A bulk donor with Rashba coupling, in a Zeeman field

In effective atomic units, H = ½p² + 0.4(σ_xp_y − σ_yp_x) − ½σ_z − 1/r, with Pauli matrices σ. Enclose E, the lowest level with J_z = L_z + σ_z/2 = −3/2 and even parity in z, in the 3D continuum.

Bounds are rounded outwards (lower ones down, upper ones up), and each ε up to which W ≥ 0 is proved is rounded down. Gaps and percentages come from the printed numbers.

Without the attraction, H₀ has the lowest band ½p² − √((0.4p_y)² + (0.4p_x)² + 0.5²). At its minimum the spin lies along the field, and the energy is E₀ = −0.5.

Absorbing the coupling into a matrix gauge field costs at most (0.16 + 0.16)/2, so the diamagnetic inequality gives E ≥ −0.5 − 0.16 − 0.5 = −1.16. Giving 0.36p² to the attraction puts its lowest level in this sector, n = 2, at −0.125/0.72. Then the band of H₀ − 0.36p² starts at −0.4²/0.56 − 0.28·0.5²/0.32 = −113/224. Together, E ≥ −0.67808. From above, the trial function r e^(−λr) with nℓ, m, spin = 2p, −1, ↓ has ⟨H⟩ = 0.5λ² − 0.5λ + 0.5, and λ = 0.5 gives E ≤ 0.375.

To prove E ≥ ε, show that H − ε has no negative eigenvalue. For a share t of the kinetic energy, write H − ε = [t(p² + λ²)/2 − 1/r] + W. The bracket is diagonal in the Sturmians, which are Coulomb functions with the common exponent λ and ⟨1/r⟩ = 1. Its entries are tλn − 1, with n = radial nodes + ℓ + 1, so only the first few are negative. If W ≥ 0, then W ≥ WP(PWP)⁻¹PW for any projector P (Aronszajn), and with P on a few Sturmians that leaves a finite matrix. For one function φ, with w = ⟨s, Wφ⟩ on each Sturmian s, the determinant changes sign, so that one negative eigenvalue is lifted, if ⟨φ, Wφ⟩ + Σw²/(tλn − 1) < 0. Sturmians left out of a table have w = 0.

Take t = 0.72, λ = 0.5 and ε = −0.595. Then the band of H₀ − 0.36p² starts at −0.4²/0.56 − 0.28·0.5²/0.32 = −113/224. That is at least ε + tλ²/2 = −0.505, so W ≥ 0. For the single Sturmian φ with nℓ, m, spin = 2p, −1, ↓,
  Wφ = [0.28/r + 0.47 + 0.4(σ_xp_y − σ_yp_x) − ½σ_z]φ.
The table has each operator's element between s and φ at λ = 1. By scaling, w is their sum with the weights 0.47/0.5 = 0.94, 0.4 and −0.5/0.5 = −1, plus 0.28 for s = φ.
s (nℓ, m, spin) | overlap | σ_xp_y − σ_yp_x | σ_z | w | tλn − 1 | w²/(tλn − 1)
2p, −1, ↓ | 2 | 0 | −2 | 4.160 | −0.28 | −61.81
3p, −1, ↓ | −1 | 0 | 1 | −1.940 | 0.08 | 47.05
3d, −2, ↑ | 0 | −2 | 0 | −0.8000 | 0.08 | 8.000
The last column and ⟨φ, Wφ⟩ = 4.160 add up to −2.6 < 0. That lifts the bracket's only negative entry, so E ≥ −0.595.

Now P takes all Sturmians with n ≤ N. The upper bound is Rayleigh–Ritz's in the same shells, with its own λ, and both are checked in interval arithmetic.
N | functions | λ | t | lower | upper | gap/binding | seconds, given λ
2 | 1 | 0.5 | 0.72 | −0.595 | 0.38 | 13 | 0.009
3 | 3 | 0.5 | 0.67 | −0.5839 | −0.5758 | 0.10 | 0.009
4 | 6 | 0.55 | 0.51 | −0.57839 | −0.57742 | 0.012 | 0.009
6 | 15 | 0.55 | 0.51 | −0.5778480 | −0.5778375 | 1.3e-4 | 0.009
8 | 28 | 0.55 | 0.51 | −0.57784148 | −0.577841292 | 2.4e-6 | 0.01
11 | 55 | 0.55 | 0.51 | −0.57784133795 | −0.57784133719 | 9.8e-9 | 0.01
The binding energy obeys 0.07784133719 ≤ E₀ − E ≤ 0.07784133795, and relative gaps use its lower end. The earlier lower bounds fall short of the best upper one by 748% (diamagnetic inequality), 129% (shared kinetic energy) and 22% (one-function projection).

Perturbation theory from −1/8 adds 0.5 at first order, and −0.32 (ℓ = 2) at second order. Its total, 0.055, is above the best upper bound by 813% of the binding energy.

Keeping only the lowest angular momenta, at N = 6 and the same λ, with t searched afresh:
max ℓ | its weight in ψ at N = 11 (uncertified) | lower | upper
1 | 0.0284 | −0.594 | 0.38
2 | 0.9651 | −0.590 | −0.5758
3 | 0.0023 | −0.57821 | −0.57748
4 | 0.0042 | −0.57799 | −0.577820

At N = 6 and λ = 0.55, a small t leaves more Sturmians with tλn < 1, and a large t makes W ≥ 0 fail sooner:
t | 1/(tλ) | W ≥ 0 is proved up to ε = | lower
0.05 | 36.4 | −0.50757 | none found
0.1 | 18.2 | −0.51513 | none found
0.3 | 6.06 | −0.54538 | −0.577922
0.51 | 3.57 | −0.57714 | −0.5778480
0.75 | 2.42 | −0.62875 | −0.6288

The best Ritz function's moments (uncertified), with the first trial's in brackets, are ⟨1/r⟩ ≈ 0.157 (0.250), ⟨r⟩ ≈ 7.50 (5.00), ⟨σ_xp_y − σ_yp_x⟩ ≈ −0.149 (0) and ⟨σ_z⟩ ≈ 0.939 (−1.00).

Other levels, bounded the same way:
sector | level | lower | upper | level − E ≥ | ≤
J_z = 1/2, even in z | 1 | −1.060319 | −1.060318 | −0.482478 | −0.482476
J_z = −1/2, even in z | 1 | −0.688371 | −0.688370 | −0.110530 | −0.110528
J_z = 3/2, even in z | 1 | −0.658465 | −0.658464 | −0.080624 | −0.080622

Varying a factor on the coupling, which leaves E₀ the same:
factor | binding at least | at most
0.3 | 0.057054 | 0.057055
0.7 | 0.064786 | 0.064787
1 | 0.077841 | 0.077842
1.4 | 0.115472 | 0.115474